Gap of a frustration-free condensate with 3 modes

N bosons with annihilators a, b, c have the Hamiltonian H/N, where H = B₁†B₁ + B₂†B₂ + B₃†B₃ + B₄†B₄ + B₅†B₅ and
B₁ = 2a² − ab
B₂ = 2ab − c²
B₃ = 2ac − c²
B₄ = b² − c²
B₅ = bc − c²
Bound the least nonzero level Δ as N → ∞.

All bounds are rounded outwards (lower ones down, upper ones up). The percentage width comes from the printed bounds.

H is a sum of positive terms hᵢⱼ, one for each pair of particles. On monomials in the creation operators it acts by differentiation, and is an integer matrix. Two particles: H = [[8,−2,0,0,0,0], [−4,5,0,0,0,−4], [0,0,4,0,0,−4], [0,0,0,2,0,−2], [0,0,0,0,1,−2], [0,−2,−2,−2,−1,8]] on a²,ab,ac,b²,bc,c². So a pair term has norm at most 11.54.

Upper bounds. A condensate φ on which every B vanishes has zero energy. Move one boson to an eigenvector of the weighted sum of ∇B∇Bᵀ/|φ|². That state is an eigenstate of H/N up to an error of order 1/√N, so each nonzero eigenvalue x is at least Δ. For example, by amplitudes a:b:c,
1:2:2 has [[36,6,−24], [6,25,−28], [−24,−28,40]]/9, x(9x² − 101x + 216) = 0, so Δ ≤ (101 − 5√97)/18 ≤ 2.87532.

Lower bounds. H² sums products of pair terms that coincide (≥ 0), share one particle (T) or are disjoint (R ≥ 0). If T + tR ≥ κH for n particles and some fixed t, averaging over the n-subsets of N particles gives T + tR(n − 3)/(N − 3) ≥ κH(N − 2)/(n − 2). For large N the left side is at most H², so Δ ≥ κ/(n − 2). For n = 3, κ is the least generalized eigenvalue away from the zero mode. On the class of connected states on which H acts:
a³,a²b,a²c,ab²,abc,ac²,b³,b²c,bc²,c³: H = [[24,−4,0,0,0,0,0,0,0,0], [−12,18,0,−4,0,−4,0,0,0,0], [0,0,16,0,−2,−4,0,0,0,0], [0,−4,0,12,0,−2,0,0,−4,0], [0,0,−4,0,10,−2,0,0,−4,−12], [0,−4,−4,−2,−1,16,0,0,0,−12], [0,0,0,0,0,0,6,0,−2,0], [0,0,0,0,0,0,0,4,−2,−6], [0,0,0,−4,−2,0,−6,−2,10,−6], [0,0,0,0,−2,−4,0,−2,−2,24]], T = [[408,−116,0,16,0,8,0,0,0,0], [−348,250,0,−68,0,−76,0,0,8,48], [0,0,160,0,−26,−76,0,0,8,48], [48,−68,0,90,0,−20,0,0,−36,48], [0,0,−52,0,74,14,0,16,−16,−204], [24,−76,−76,−20,7,208,0,16,28,−324], [0,0,0,0,0,0,24,0,−12,12], [0,0,0,0,8,16,0,18,−2,−96], [0,8,8,−36,−8,28,−36,−2,60,−114], [0,16,16,16,−34,−108,12,−32,−38,414]], κ = 2.518
So Δ ≥ 2.51.

Lower bounds on Δ as n grows. Knabe's version uses only the n-particle gap ε and the pair term's norm, and the other columns are κ/(n − 2):
n | largest matrix | gap ε of H ≥ | Knabe (ε − 11.54)/(n − 2) | t = 0 | t = 1 | t = 100 | seconds
3 | 10 | 4.435 | none | 2.51 | 2.51 | 2.51 | 0.02
4 | 15 | 8.152 | none | 2.56 | 2.62 | 2.861 | 0.02
5 | 21 | 11.04 | none | 2.58 | 2.67 | 2.8686 | 0.02
7 | 36 | 16.77 | 1.046 | 2.60 | 2.72 | 2.8719 | 0.03
10 | 66 | 25.37 | 1.72 | 2.61 | 2.76 | 2.8734 | 0.04
15 | 136 | 39.74 | 2.16 | 2.62 | 2.802 | 2.8742 | 0.09
25 | 351 | 68.48 | 2.47 | 2.63 | 2.830 | 2.87468 | 0.7

So 2.87468 ≤ Δ ≤ 2.87532, a width of 0.022% of the upper bound. A worst state (uncertified) at n = 25, t = 100 has mean composition 13:44:43%, against 11:44:44% (100% in all before rounding) for the best condensate above.